Ground state of 13 particles with the Coulomb repulsion 1/r in a 2D harmonic trap

13 identical classical particles move in 2 dimensions, each with the energy U = ρ²/2 at distance ρ from the centre. Each of the 78 pairs adds v = 1/r, with r the straight-line distance. Enclose the lowest energy E₀ over all configurations.

Bounds, including the cost of any other n, are rounded outwards (lower ones down, upper ones up). Gaps come from the printed bounds.

The tangent in r² at r = 2.36 gives v ≥ 0.63559 − 0.03804r² (rounded outwards). As Σ_pairs r² ≤ 13 Σρ², each particle is left with U − 0.49452ρ² ≥ 0, and E₀ ≥ 49.57. A regular 13-gon at ρ = 1.77 has the distances 0.847, 1.645, 2.347, 2.913, 3.31, 3.514. Unrounded, they give v = 1.18, 0.608, 0.426, 0.343, 0.302, 0.285, with U = 1.5665, so E₀ ≤ 61.24.

The best of 600 numerical descents (one mirror line), with its particles grouped by ρ, and with distances and energies from the unrounded positions:
particles | ρ | azimuths φ (°) | nearest r | ΣU | Σv within
4 | 0.834 | 45 135 225 315 | 1.179 | 1.39133 | 4.59010
9 | 1.92 to 2.06 | 0 40 80 119 161 199 241 280 320 | 1.23 to 1.36 | 17.87305 | 15.01024
Pairs between rows add 18.92842. The total, verified and rounded up, gives E₀ ≤ 57.7932.

Let K(x, x′) = Σ_m K_m(ρ, ρ′) cos m(φ − φ′). If each K_m is a positive semidefinite form in a few functions of ρ, then Σ_ij K, with i = j included, is a sum of squares. Subtracting it and sharing the one-body terms among the pairs gives E₀ ≥ 78 min [v − 2K(x, x′) + W(x) + W(x′)] with W = [U − K(x, x)]/12. With functions adapted to the trial configuration above, a semidefinite program picks K at sampled positions, and the minimum is then bounded rigorously on small cells, and far out by the growth of U. Its dual, the relaxed optimum, is a pair distribution that no configuration need have. The table gives its (uncertified) particle count and mean ρ in zones cut midway between the rows above. Gaps are relative to 13a|v′(a)| = 10.4, with a = 1.25 the median nearest distance.
functions for m = 0, 1, … | relaxed optimum | lower bound | gap | seconds
3 1 1 1 | 9.61 at 1.18, 3.39 at 2.29 | 53.91 | 37% | 5.6
4 2 2 1 1 | 3.46 at 0.81, 9.54 at 1.88 | 56.57 | 12% | 6.8
5 3 3 2 2 2 1 1 | 4.11 at 0.86, 8.89 at 1.98 | 57.642 | 1.5% | 8.1
6 5 4 4 4 3 3 2 2 1 1 1 | 3.98 at 0.83, 9.02 at 1.99 | 57.7829 | 0.099% | 12
8 7 6 6 5 5 5 4 4 3 3 2 2 2 1 1 1 | 4 at 0.83, 9 at 1.99 | 57.7877 | 0.053% | 13

A harmonic costs nothing on a thin ring where its own sum vanishes. On the trial's largest row, the unrounded angles give Σ_ij cos m(φ − φ′) = 9×10⁻⁸, 0, 6×10⁻⁶, 0.04, 0.06, 2×10⁻⁵, 8×10⁻⁸, 0.0002, 80.58, 9×10⁻⁵, 2×10⁻⁷, 0.0001, 0.44, 0.51 for m = 1 to 14. Most of the best kernel's gap of 0.0055 is lost in passing from sampled positions to whole cells.

The number n of particles with ρ < 1.375 is 4 in the trial and 4 in the best kernel's relaxed optimum. Once n is fixed, pairs with two, one or no particles there can have separate minima. For n = 4 a new kernel gives 6 × 0.7447836 + 36 × 0.740577 + 36 × 0.7405421 ≥ 57.7889. One more kernel is made for n = 0 to 3 together and one for n = 5 to 13 together (41 s in all), and each n takes the best bound from any kernel, the earlier ones included:
n | E, at least
0 to 1 | 58.0719
2 | 57.9743
3 | 57.8654
4 | 57.7889
5 | 57.8703
6 | 57.9635
7 to 13 | 58.0513
Every ground state thus has n = 4, and any other n costs at least 0.072 more. In all, 57.7889 ≤ E₀ ≤ 57.7932, a gap of 0.041% against the tangent's 79%.